Which importance score picks the best cubic operators

Example 1: thionyl imide, in 6-31G*

Thionyl imide (HNOS, SMILES N=S=O). Its nuclei are fixed at these points, in Å:
N 0.46 −1.206 0
S −0.408 0.045 0
O 0.418 1.225 0
H −0.041 −2.08 0
We keep 18 electrons in 41 localized RHF/6-31G* orbitals, and freeze 14 core electrons. Filled in Hartree–Fock: 1 = sp(N), 2 = σ(N–S), 3 = πz(N–S), 4 = σ(N–H), 5 = sp(S), 6 = σ(S–O), 7 = sp(O), 8 = pz(O), 9 = p(O). Empty: 10 = σ*(N–S), 11 = πz*(N–S–O), 12 = σ*(N–H), 13 = σ*(S–O). Outer (empty, and beyond the valence shells): 14–22 = s, px, py, pz, dxy, dyz, dz², dxz, dx²−y² on N; 23–31 = s, px, py, pz, dxy, dyz, dz², dxz, dx²−y² on S; 32–40 = s, px, py, pz, dxy, dyz, dz², dxz, dx²−y² on O; 41 = s on H.

H is the Hamiltonian in these orbitals, defined by its integrals rounded to doubles, and E₀ is its lowest singlet energy, in this finite basis and not the continuum. Energies are in millihartree, measured from the Hartree–Fock energy, rounded to −527.30560 hartree. Hartree–Fock means the solution that our iterations reach, which need not be the lowest. Bounds are proved, rounding errors included, and other numbers are only computed. The bounds are rounded outwards, and the windows between them come from the printed numbers. A solve can stop short of its optimum, usually by under 0.1 millihartree, so two solves of the same program can differ slightly.

A lower bound L comes from a semidefinite program that writes H − L as a sum of squares, plus terms that vanish at this electron number and spin. The P, Q and G conditions supply the squares O†O in which O is a sum of terms a_p a_q (P), of terms a†_p a†_q (Q), or of terms a†_p a_q and a constant (G). The T2′ condition supplies (C + u)†(C + u) + (C + v)(C + v)†, whose three-body parts cancel. Here C is a sum of cubic terms a†_p a_q a_r, and u and v are sums of single annihilators. We use the doublet part of T2′, in which C has spin ½ and is a sum of terms E_pq a_r, where E_pq = a†_p↑ a_q↑ + a†_p↓ a_q↓. The dual program minimizes the energy over one- and two-electron density matrices that give the vanishing terms a zero mean and no allowed square a negative one. No real state need have these relaxed density matrices. A square's mean is a quadratic form in its coefficients, so each condition says that this form's matrix has no negative eigenvalue. To write it, we normal-order the terms with respect to Hartree–Fock, and count distinct products of spin-orbital operators as orthonormal.

An upper bound comes from a trial state, for which we try two or more choices of orbitals and starting point, suggested by a rough solve with T2′, and keep the most promising. Apart from the bound, we compute the state's second-order perturbation correction, from a random sample of its terms if there are too many to sum.

A selected-CI trial state of about 500,000 determinants in localized orbitals gives E₀ ≤ −480.3, and second-order perturbation theory would lower its energy by 30.7. P, Q and G give E₀ ≥ −682.4, so the window between the bounds is 202.1 wide.

The whole T2′ matrix has rows for 41³ = 68921 index triples pqr. It gives E₀ ≥ −520.6, a window of 40.3. We now start from no triples, and add them in batches. In each round every score below proposes the remaining triples that it ranks highest, we solve with each proposal, and we keep the one that gains most. The batches' sizes are drawn at random, first as 2% to 4% of all triples and then as 45% to 90% of those that we have, and rounded to one figure. We stop once we have 97% of the whole matrix's gain, or when the next batch, before rounding, would take us past 70% of its triples. The triples pqr and prq go together, with the larger of their scores. We work out the scores with energies in hartree, and add 10⁻⁷ d_p d_q d_r to break ties. Here d_p is how far the trial state's occupation of p lies from Hartree–Fock's, and Γ_ps,qr = Σ_στ ⟨a†_pσ a†_sτ a_rτ a_qσ⟩ is the two-electron density matrix.
- product: d_p d_q d_r.
- occupied indices: how many of p, q and r are occupied in Hartree–Fock.
- amplitudes: the sum over s of the squared first-order amplitude (pq|sr)/(|f_p − f_q| + |f_s − f_r|), with f the diagonal of the spin-averaged Fock matrix, when q and r are occupied and p and s empty or the reverse.
- discrepancy: the sum over s of the squared difference between the present relaxed Γ_ps,qr and the trial state's.
- eigenvectors: the squared coefficient of the triple in the ten lowest eigenvectors of the whole T2′ matrix at the present relaxed density matrices, each weighted by the size of its eigenvalue, and averaged over pqr and prq.
- weighted eigenvectors: the triple's diagonal element in the whole T2′ matrix at the present relaxed density matrices, times its squared coefficient in the ten lowest eigenvectors, each weighted by the size of its eigenvalue, and averaged over pqr and prq.

In order of the orbitals, d = 0.033, 0.030, 0.083, 0.028, 0.036, 0.028, 0.021, 0.068, 0.035, 0.038, 0.120, 0.022, 0.035, 0.004, 0.009, 0.002, 0.007, 0.004, 0.004, 0.004, 0.004, 0.004, 0.005, 0.003, 0.003, 0.003, 0.006, 0.008, 0.006, 0.007, 0.007, 0.006, 0.010, 0.007, 0.010, 0.004, 0.004, 0.004, 0.004, 0.004, 0.002.

Before trying a change, we find the lowest and the fifth-lowest eigenvalue of the enlarged T2′ matrix at the present relaxed density matrices, in thousandths. A negative eigenvalue is a violation, and any above −0.05 is shown as 0. For each proposal we also give its two highest triples, and its commonest patterns. A pattern such as e†ff says that p is an empty valence orbital and q and r are filled, and o is outer.

Round 1, with a batch of at most 1000 triples.
score | highest triples | patterns | lowest eigenvalue | fifth
product | (11,11,11) (3,11,11) | f†fe 27%, f†ff 24%, e†fe 14% | −17.7 | −9.6
occupied indices | (3,3,3) (3,8,3) | f†ff 73%, f†fe 18% | −6.8 | −5.1
amplitudes | (11,3,3) (3,11,11) | o†ff 31%, f†eo 28%, f†oo 19% | −8.7 | −6.2
discrepancy | (9,9,8) (8,9,8) | f†ff 23%, f†fe 20%, e†ff 18% | −17.1 | −10.4
eigenvectors | (3,11,11) (5,5,5) | f†ff 36%, f†fe 27%, e†fe 11% | −18.8 | −12.1
weighted eigenvectors | (3,11,11) (8,11,11) | f†eo 26%, e†ff 16%, f†oo 16% | −24.6 | −15.5
Gains (here and below, from the unrounded bounds), largest first: weighted eigenvectors 13.2, amplitudes 8.3, discrepancy 6.9, eigenvectors 5.8, product 1.9, occupied indices 0.89.
The best proposal makes 1000 triples and gives E₀ ≥ −669.2, a window of 188.9.

Round 2, with a batch of at most 500 triples.
score | highest triples | patterns | lowest eigenvalue | fifth
product | (11,11,10) (11,13,11) | f†fe 36%, e†fe 19%, f†ff 18% | −7.2 | −4.0
occupied indices | (5,3,3) (9,3,3) | f†ff 100% | −7.2 | −3.4
amplitudes | (32,8,7) (35,8,7) | o†ff 53%, f†eo 23%, f†oo 18% | −7.7 | −3.8
discrepancy | (6,11,6) (4,11,4) | f†fe 28%, f†ff 24%, f†fo 19% | −6.9 | −4.9
eigenvectors | (7,7,7) (7,7,3) | f†ff 42%, f†fe 34%, e†fe 10% | −9.8 | −7.4
weighted eigenvectors | (7,37,37) (7,40,40) | f†eo 36%, f†oo 30%, f†ff 12% | −14.9 | −8.4
Gains, largest first: amplitudes 14.3, weighted eigenvectors 13.9, discrepancy 6.8, eigenvectors 6.7, product 2.7, occupied indices 2.4.
The best proposal makes 1499 triples and gives E₀ ≥ −655.0, a window of 174.7.

Round 3, with a batch of at most 800 triples.
score | highest triples | patterns | lowest eigenvalue | fifth
product | (11,11,10) (11,13,11) | f†fe 30%, f†ff 30%, e†fe 14% | −8.5 | −6.7
occupied indices | (5,3,3) (9,3,3) | f†ff 77%, f†fe 19% | −9.6 | −6.7
amplitudes | (9,37,11) (5,31,24) | f†oo 36%, o†ff 32%, f†eo 28% | −5.7 | −4.0
discrepancy | (6,11,6) (4,11,4) | o†ff 26%, f†fo 23%, f†fe 20% | −9.3 | −5.8
eigenvectors | (5,11,3) (7,7,3) | f†ff 38%, f†fe 32% | −12.9 | −9.3
weighted eigenvectors | (11,11,7) (3,7,3) | f†oo 34%, f†eo 24%, f†ff 12% | −15.4 | −10.8
Gains, largest first: weighted eigenvectors 19.7, discrepancy 18.7, amplitudes 18.0, eigenvectors 14.1, occupied indices 9.9, product 8.7.
The best proposal makes 2299 triples and gives E₀ ≥ −635.3, a window of 155.0.

Round 4, with a batch of at most 1000 triples.
score | highest triples | patterns | lowest eigenvalue | fifth
product | (6,11,3) (9,3,3) | f†ff 25%, f†fe 24%, e†fe 12% | −6.0 | −2.2
occupied indices | (9,3,3) (4,3,3) | f†ff 52%, f†fe 32% | −4.4 | −3.6
amplitudes | (26,8,8) (6,27,11) | o†ff 40%, f†oo 31%, f†eo 25% | −3.9 | −2.8
discrepancy | (6,11,6) (2,11,2) | o†ff 33%, f†fo 33%, f†fe 14% | −6.2 | −3.7
eigenvectors | (7,9,7) (2,5,5) | f†ff 23%, f†fe 20%, f†fo 14% | −8.6 | −6.6
weighted eigenvectors | (2,5,5) (7,9,7) | f†oo 31%, f†eo 21%, f†ff 11% | −8.4 | −6.5
Gains, largest first: amplitudes 18.7, discrepancy 16.8, weighted eigenvectors 15.4, eigenvectors 12.7, occupied indices 7.8, product 7.5.
The best proposal makes 3299 triples and gives E₀ ≥ −616.6, a window of 136.3.

Round 5, with a batch of at most 3000 triples.
score | highest triples | patterns | lowest eigenvalue | fifth
product | (6,11,3) (9,3,3) | f†ff 17%, f†fe 16%, f†fo 15% | −9.2 | −6.5
occupied indices | (9,3,3) (4,3,3) | f†fo 50%, f†ff 17%, f†fe 17% | −6.5 | −5.5
amplitudes | (7,37,25) (8,19,11) | f†oo 49%, o†ff 28%, f†eo 20% | −4.7 | −3.3
discrepancy | (6,11,6) (2,11,2) | f†fo 29%, o†ff 27%, f†oo 12% | −8.8 | −6.9
eigenvectors | (7,9,7) (6,9,6) | f†fo 21%, e†fo 12%, f†ff 11% | −11.6 | −9.0
weighted eigenvectors | (8,7,7) (11,28,11) | f†oo 27%, f†fo 14% | −12.3 | −9.7
Gains, largest first: discrepancy 33.2, weighted eigenvectors 32.3, eigenvectors 31.1, product 24.0, amplitudes 18.0, occupied indices 17.6.
The best proposal makes 6298 triples and gives E₀ ≥ −583.4, a window of 103.1.

Round 6, with a batch of at most 4000 triples.
score | highest triples | patterns | lowest eigenvalue | fifth
product | (6,11,3) (9,3,3) | f†fo 23%, e†fo 17%, o†fe 15% | −5.2 | −3.7
occupied indices | (9,3,3) (4,3,3) | f†fo 73%, o†ff 12% | −3.3 | −2.4
amplitudes | (7,37,25) (8,19,11) | f†oo 68%, f†eo 20%, o†ff 12% | −3.0 | −1.6
discrepancy | (17,9,1) (28,9,1) | f†fo 22%, f†oo 21%, o†ff 12% | −4.6 | −3.9
eigenvectors | (3,12,4) (8,39,9) | o†fo 22%, o†eo 16%, e†fo 13% | −7.3 | −5.7
weighted eigenvectors | (8,39,9) (2,21,3) | f†oo 21%, f†fo 15%, e†oo 15% | −7.7 | −5.9
Gains, largest first: eigenvectors 27.4, discrepancy 25.3, weighted eigenvectors 24.9, product 17.5, occupied indices 10.4, amplitudes 7.7.
The best proposal makes 10298 triples and gives E₀ ≥ −556.0, a window of 75.7.

Round 7, with a batch of at most 8000 triples.
score | highest triples | patterns | lowest eigenvalue | fifth
product | (12,11,8) (11,13,10) | f†fo 30%, o†fe 16%, e†fo 13% | −2.1 | −1.8
occupied indices | (4,8,8) (3,9,9) | f†fo 40%, o†fe 16%, e†fo 14% | −2.2 | −1.8
amplitudes | (7,37,25) (8,19,11) | f†oo 73%, f†eo 14% | −2.0 | −1.3
discrepancy | (17,9,1) (21,9,1) | f†oo 33%, f†fo 15%, o†fo 12% | −2.9 | −2.2
eigenvectors | (33,32,7) (35,35,9) | o†fo 31%, o†eo 20%, o†oo 20% | −3.3 | −2.7
weighted eigenvectors | (11,39,38) (41,11,11) | f†oo 30%, e†oo 16% | −4.0 | −3.2
Gains, largest first: discrepancy 22.2, weighted eigenvectors 21.1, occupied indices 18.2, eigenvectors 17.8, product 17.7, amplitudes 10.0.
The best proposal makes 18297 triples and gives E₀ ≥ −533.8, a window of 53.5.

Round 8, with a batch of at most 10000 triples.
score | highest triples | patterns | lowest eigenvalue | fifth
product | (11,13,10) (4,8,8) | o†fo 21%, f†fo 19%, o†eo 14% | −1.3 | −0.9
occupied indices | (4,8,8) (4,9,3) | o†fo 43%, f†fo 19%, f†oo 13% | −1.3 | −1.0
amplitudes | (1,20,17) (2,27,17) | f†oo 32%, f†fo 18% | −1.1 | −0.8
discrepancy | (30,13,1) (19,13,3) | o†fo 42%, f†oo 19% | −1.4 | −1.2
eigenvectors | (7,9,8) (33,32,7) | o†fo 37%, o†oo 32%, o†eo 18% | −1.9 | −1.5
weighted eigenvectors | (7,9,8) (24,11,11) | o†fo 28%, o†oo 23%, o†eo 13% | −1.9 | −1.5
Gains, largest first: weighted eigenvectors 9.9, eigenvectors 9.3, discrepancy 9.2, occupied indices 6.2, product 6.0, amplitudes 5.0.
The best proposal makes 28296 triples and gives E₀ ≥ −523.9, a window of 43.6.

So 41% of the triples gain 158.5 of the possible 161.8, or 98%.

Example 2: nitroxyl, in 6-31G*

The definitions and methods carry over from above, with every symbol now referring to this example.

Nitroxyl (HNO, SMILES N=O). Its nuclei are fixed at these points, in Å:
N 0.157 0.557 0
O −0.044 −0.627 0
H −0.743 1.12 0
We keep 12 electrons in 28 localized RHF/6-31G* orbitals, and freeze 4 core electrons. Filled in Hartree–Fock: 1 = sp(N), 2 = σ(N–O), 3 = πz(N–O), 4 = σ(N–H), 5 = sp(O), 6 = p(O). Empty: 7 = σ*(N–O), 8 = πz*(N–O), 9 = σ*(N–H). Outer (empty, and beyond the valence shells): 10–18 = s, px, py, pz, dxy, dyz, dz², dxz, dx²−y² on N; 19–27 = s, px, py, pz, dxy, dyz, dz², dxz, dx²−y² on O; 28 = s on H.

Energies are in millihartree, measured from the Hartree–Fock energy, rounded to −129.78173 hartree.

A selected-CI trial state of about 500,000 determinants in localized orbitals gives E₀ ≤ −355.1, and second-order perturbation theory would lower its energy by 4.2. P, Q and G give E₀ ≥ −462.9, so the window between the bounds is 107.8 wide.

The whole T2′ matrix has rows for 28³ = 21952 index triples pqr. It gives E₀ ≥ −362.6, a window of 7.5. We now start from no triples, and add them in batches.
- median change: the median of d_p, d_q and d_r.
- exchange: the exchange integral (pq|qp) times d_r.
- integrals: the sum of (pq|sr)² over s ≠ r.
- trial Γ: the sum of Γ_ps,qr² over s in the trial state, for p and s different from q and r.

In order of the orbitals, d = 0.041, 0.033, 0.105, 0.036, 0.025, 0.033, 0.034, 0.108, 0.034, 0.006, 0.008, 0.004, 0.005, 0.004, 0.004, 0.003, 0.004, 0.004, 0.007, 0.014, 0.006, 0.007, 0.004, 0.004, 0.004, 0.005, 0.004, 0.002.

Round 1, with a batch of at most 600 triples.
score | highest triples | patterns | lowest eigenvalue | fifth
median change | (8,8,8) (3,8,8) | f†fo 16%, f†eo 12%, e†fo 12% | −7.1 | −3.8
occupied indices | (3,3,3) (1,3,3) | f†ff 36%, f†fe 33%, e†ff 16% | −9.3 | −7.1
exchange | (2,8,2) (2,3,2) | o†fo 38%, o†eo 20%, f†ff 12% | −6.3 | −2.6
integrals | (5,8,5) (5,5,3) | o†fo 19%, o†oo 17%, o†eo 14% | −5.9 | −2.6
amplitudes | (8,3,3) (3,8,8) | o†ff 31%, f†eo 28%, f†oo 21% | −8.3 | −3.8
trial Γ | (8,3,3) (3,8,8) | o†ff 30%, f†eo 25%, f†oo 20% | −7.2 | −3.6
weighted eigenvectors | (3,8,8) (8,3,3) | f†eo 19%, f†oo 18%, f†fe 15% | −20.1 | −11.2
Gains (here and below, from the unrounded bounds), largest first: weighted eigenvectors 19.6, amplitudes 8.0, trial Γ 5.6, occupied indices 3.9, integrals 3.9, exchange 3.2, median change 0.83.
The best proposal makes 600 triples and gives E₀ ≥ −443.3, a window of 88.2.

Round 2, with a batch of at most 500 triples.
score | highest triples | patterns | lowest eigenvalue | fifth
median change | (20,8,8) (8,11,8) | f†fo 26%, o†fe 15%, e†fo 14% | −3.3 | −1.4
occupied indices | (4,3,3) (6,3,3) | f†fo 28%, f†ff 25%, f†fe 25% | −2.8 | −1.6
exchange | (2,8,2) (5,8,5) | o†fo 48%, o†eo 25% | −3.6 | −2.1
integrals | (5,8,5) (5,7,5) | o†fo 25%, o†oo 21%, o†eo 18% | −3.4 | −1.9
amplitudes | (3,20,8) (11,1,1) | o†ff 47%, f†eo 25%, f†oo 21% | −4.7 | −3.4
trial Γ | (20,6,5) (3,20,8) | o†ff 45%, f†eo 22%, f†oo 19% | −4.2 | −3.2
weighted eigenvectors | (8,15,8) (8,24,8) | f†eo 28%, f†oo 25%, o†ff 15% | −7.7 | −5.2
Gains, largest first: amplitudes 17.7, trial Γ 17.2, weighted eigenvectors 16.2, exchange 7.1, integrals 7.1, median change 4.0, occupied indices 2.9.
The best proposal makes 1100 triples and gives E₀ ≥ −425.6, a window of 70.5.

Round 3, with a batch of at most 600 triples.
score | highest triples | patterns | lowest eigenvalue | fifth
median change | (20,8,8) (8,11,8) | f†fo 30%, e†fo 15%, o†fe 15% | −2.8 | −1.9
occupied indices | (4,3,3) (6,3,3) | f†fo 47%, f†ff 21%, f†fe 21% | −3.2 | −1.9
exchange | (2,8,2) (5,8,5) | o†fo 41%, o†eo 22% | −3.4 | −2.1
integrals | (5,8,5) (5,7,5) | o†fo 25%, o†oo 20%, f†fo 20% | −3.7 | −2.0
amplitudes | (2,24,7) (2,17,8) | f†oo 38%, o†ff 32%, f†eo 29% | −3.8 | −1.6
trial Γ | (7,8,2) (8,20,3) | f†oo 26%, o†ff 24%, f†eo 24% | −2.8 | −2.4
weighted eigenvectors | (8,15,8) (3,5,5) | f†fo 15%, f†oo 14%, f†eo 11% | −7.4 | −4.7
Gains, largest first: weighted eigenvectors 18.2, trial Γ 12.4, exchange 12.3, integrals 11.5, amplitudes 10.2, median change 8.2, occupied indices 7.2.
The best proposal makes 1699 triples and gives E₀ ≥ −407.3, a window of 52.2.

Round 4, with a batch of at most 1000 triples.
score | highest triples | patterns | lowest eigenvalue | fifth
median change | (8,11,8) (11,8,8) | f†fo 31%, e†fo 16%, o†fe 15% | −1.5 | −1.1
occupied indices | (1,3,2) (4,6,3) | f†fo 66%, o†ff 19% | −1.2 | −0.8
exchange | (27,27,8) (18,18,8) | o†fo 27%, o†eo 19%, o†oo 15% | −2.7 | −1.3
integrals | (5,21,5) (5,19,5) | o†oo 27%, o†fo 24%, f†fo 17% | −2.4 | −1.6
amplitudes | (2,24,7) (5,25,24) | f†oo 50%, o†ff 29%, f†eo 21% | −2.4 | −1.7
trial Γ | (28,4,3) (5,19,3) | f†oo 39%, o†ff 25%, f†eo 17% | −2.4 | −1.8
weighted eigenvectors | (2,9,1) (8,11,3) | f†oo 37%, f†eo 11%, o†ff 11% | −3.8 | −2.5
Gains, largest first: trial Γ 15.3, weighted eigenvectors 14.9, amplitudes 14.2, integrals 10.7, exchange 10.0, occupied indices 7.6, median change 7.4.
The best proposal makes 2699 triples and gives E₀ ≥ −392.0, a window of 36.9.

Round 5, with a batch of at most 2000 triples.
score | highest triples | patterns | lowest eigenvalue | fifth
median change | (8,11,8) (11,8,8) | f†fo 25%, e†fo 19%, o†fe 18% | −2.6 | −1.8
occupied indices | (1,3,2) (4,6,3) | f†fo 61%, e†fo 10% | −2.4 | −1.5
exchange | (27,27,8) (18,18,8) | o†oo 24%, o†fo 20%, f†fo 16% | −2.7 | −1.8
integrals | (5,21,5) (5,19,5) | o†oo 27%, o†fo 22%, f†fo 14% | −2.7 | −2.2
amplitudes | (4,12,8) (1,22,7) | f†oo 74%, f†eo 10% | −1.8 | −0.8
trial Γ | (12,9,2) (5,6,6) | f†oo 40%, f†fo 16% | −2.2 | −1.5
weighted eigenvectors | (1,2,2) (2,9,1) | f†fo 18%, f†oo 15%, o†fe 11% | −4.0 | −2.9
Gains, largest first: weighted eigenvectors 17.3, integrals 16.9, exchange 15.1, median change 11.3, trial Γ 10.4, occupied indices 10.1, amplitudes 5.0.
The best proposal makes 4699 triples and gives E₀ ≥ −374.7, a window of 19.6.

Round 6, with a batch of at most 3000 triples.
score | highest triples | patterns | lowest eigenvalue | fifth
median change | (11,8,3) (21,8,3) | f†fo 28%, e†fo 15%, o†fo 13% | −0.8 | −0.7
occupied indices | (5,3,1) (4,5,3) | f†fo 28%, o†fo 28%, e†fo 15% | −0.9 | −0.7
exchange | (18,18,8) (15,15,8) | o†fo 30%, o†oo 23%, o†eo 17% | −1.4 | −1.0
integrals | (5,21,5) (18,18,9) | o†oo 32%, o†fo 25%, o†eo 16% | −1.4 | −1.1
amplitudes | (4,12,8) (28,6,3) | f†oo 40%, f†fo 19%, e†fo 11% | −0.8 | −0.5
trial Γ | (12,9,2) (4,11,2) | f†oo 31%, o†fo 24%, f†fo 15% | −1.0 | −0.7
weighted eigenvectors | (20,22,3) (8,24,3) | o†fo 28%, o†eo 12%, f†oo 11% | −1.7 | −1.3
Gains, largest first: weighted eigenvectors 9.0, integrals 8.2, exchange 8.1, trial Γ 6.1, occupied indices 5.4, median change 5.1, amplitudes 4.1.
The best proposal makes 7699 triples and gives E₀ ≥ −365.7, a window of 10.6.

Round 7, with a batch of at most 6000 triples.
score | highest triples | patterns | lowest eigenvalue | fifth
median change | (18,8,3) (5,8,1) | o†fo 29%, o†oo 22%, o†eo 15% | −0.4 | −0.3
occupied indices | (4,5,3) (5,8,1) | o†fo 55%, f†oo 14%, f†fo 10% | −0.5 | −0.4
exchange | (27,27,3) (28,28,8) | o†fo 35%, o†oo 23%, o†eo 19% | −0.5 | −0.4
integrals | (18,18,9) (27,27,3) | o†oo 40%, o†fo 26%, o†eo 16% | −0.4 | −0.4
amplitudes | (2,27,8) (6,28,8) | o†fo 36%, o†eo 20%, f†oo 14% | −0.4 | −0.4
trial Γ | (4,11,2) (6,23,22) | o†fo 33%, o†oo 16%, f†oo 13% | −0.4 | −0.4
weighted eigenvectors | (9,15,6) (6,20,15) | o†fo 40%, o†oo 27%, o†eo 11% | −0.6 | −0.5
Gains, largest first: weighted eigenvectors 2.5, exchange 2.5, occupied indices 2.4, integrals 2.4, trial Γ 2.4, amplitudes 2.3, median change 2.1.
The best proposal makes 13698 triples and gives E₀ ≥ −363.1, a window of 8.0.

So 62% of the triples gain 99.8 of the possible 100.3, or 100%.